Rotational levels of ¹³⁹La¹H up to J = 32

For the ¹Σ⁺ state of ¹³⁹La¹H, let ρ = r/(2.052 Å) > 0 be the scaled bond length and z = 1 − 1/ρ. At rotational quantum number J, in cm⁻¹,

H_J = 4.001(−d²/dρ² + J(J + 1)/ρ²) + V, V = 131400z² − 20000z³ − 122000z⁴ − 89000z⁵ + 440000z⁶.

The constant B = 4.001 belongs to the reduced mass 1.0006 u. V was fitted to CCSD(T)/def2-TZVPP energies from 1.60 to 2.99 Å (rms error 10 cm⁻¹ about its unrounded minimum) and made to keep a single well outside that range; the rounded numbers define H_J.

Bound the lowest eigenvalue E(J) for J ≤ 32, and the rotational constant B₀ = 4.001⟨1/ρ²⟩ of the J = 0 state. All claims are about this model, not about experiment.

Bounds, including the coefficients of linear ones, the range of B₀'s percentage change and any figure marked "at least", are rounded outwards (lower ones down, upper ones up). Gaps and percentages come from the printed numbers.

By Sturm's theorem V ≥ 107200(z − 3×10⁻⁵)² − 0.1 for all z < 1. The right side is Kratzer's potential, 107200/ρ² − 214393.6/ρ + 107193.5. Its 1/ρ² term joins the centrifugal one, leaving a Coulomb problem at any J. With g = 107200/4.001 = 26793.3017 and n = ½ + √(g + (J + ½)²),

E(J) ≥ 107200·0.99997²·(1 − g/n²) − 0.1.

At J = 0, n = 164.187360 and E ≥ 652; at J = 32, n = 167.381849 and E ≥ 4680. The curve 106000(z + 0.002)² − 3, also under V and with its own g = 26493.3767, gives a lower bound β on the next level when n is raised by 1.

Trial functions ρ^p exp(−bρ) have rational moments. For J = 0 take p = 181.1 and b = 180, so that (362.2 − k)⟨zᵏ⁺¹⟩ = (2.2 − 2k)⟨zᵏ⟩ + k⟨zᵏ⁻¹⟩ and ⟨z⟩ = 0.00607, ⟨z²⟩ = 0.002771913, ⟨z³⟩ = 1.987×10⁻⁵, ⟨z⁴⟩ = 2.2940×10⁻⁵, ⟨z⁵⟩ = −1.50×10⁻⁷ and ⟨z⁶⟩ = 3.244×10⁻⁷. The kinetic energy is 4.001·180²/361.2 = 358.8937 and ⟨V⟩ = 364.2293 − 0.3975 − 2.7987 + 0.0133 + 0.1427. The sum ε, rounded up below, is an upper bound, and with the variance σ² Temple's lower bound is ε − σ²/(β − ε).

J | Kratzer's bound | p | b | ε | σ² | β | Temple's bound
0 | 652 | 181.1 | 180 | 720.083 | 66.2 | 1932 | 720.028
8 | 937 | 180.5 | 179 | 1004.763 | 66.0 | 2213 | 1004.708
16 | 1720 | 180.6 | 178 | 1788.970 | 80.6 | 2984 | 1788.901
24 | 2979 | 181.4 | 177 | 3054.415 | 93.2 | 4225 | 3054.334
32 | 4680 | 181.9 | 175 | 4772.065 | 127 | 5902 | 4771.951

At J = 32 the gap between the bounds, relative to the rotational energy 4052, is 2.3% with Kratzer's curve (200 ms) and 0.0028% with Temple's (50 ms, given β). Mixing in the powers ρ^(p−2) to ρ^(p+2) gives [4772.02782, 4772.02787], or 1.2×10⁻⁶% (4 ms, given β, p and b), and with ρ^(p−4) to ρ^(p+4) the gap is 2.5×10⁻⁷% (5 ms). Those nine functions give 720.06270 ≤ E(0) ≤ 720.06271, 1004.74646 ≤ E(8) ≤ 1004.74647, 1788.94951 ≤ E(16) ≤ 1788.94952, 3054.38984 ≤ E(24) ≤ 3054.38985 and 4772.02785 ≤ E(32) ≤ 4772.02786.

H_J is linear in λ = J(J + 1), so E is a minimum of linear functions and concave in λ. It lies above the chord from λ = 0 to 1056, and below the line given by the J = 0 trial function, whose ⟨1/ρ²⟩ is 360²/(362.2·361.2). For all 33 values of J at once,

720.06 + 3.83708λ ≤ E(J) ≤ 720.083 + 3.96349λ.

At J = 16 (λ = 272) this reads 1763.74576 ≤ E ≤ 1798.15228. The chord loses 25 there, against 69 for Kratzer's curve.

B₀ is the slope at λ = 0, so it lies between the slopes of the chords on either side. The operator is just as well defined for the unphysical λ = ±¼. Thirteen functions give E ≥ 719.0720150 at λ = −¼, E ≤ 720.0627021 at 0 and E ≥ 721.0533737 at ¼, so 3.962686 ≤ B₀ ≤ 3.962749. Zero-point motion thus changes the rotational constant of ¹³⁹La¹H by −0.9577% to −0.9560%. Dunham's first-order estimate, with ω = 2√(4.001·131400) and a₁ = −20000/131400 − 2, is B + 3B²(1 + a₁)/ω = 3.9628428, too high by at least 9.3×10⁻⁵.

Concavity also makes the rigid rotor E(0) + B₀λ an upper bound. Its certified excess, beside the usual centrifugal estimate (4.001²/131400)λ², is:

J | excess | estimate
8 | [0.6296, 0.6342] | 0.63155
16 | [8.963, 8.981] | 9.0132
24 | [43.284, 43.323] | 43.858
32 | [132.631, 132.698] | 135.85

At J = 32 the estimate is too high by at least 3.1.

Gaps and ratios use the printed bounds unless stated. Intermediate decimals and uncertified values are each rounded from full precision.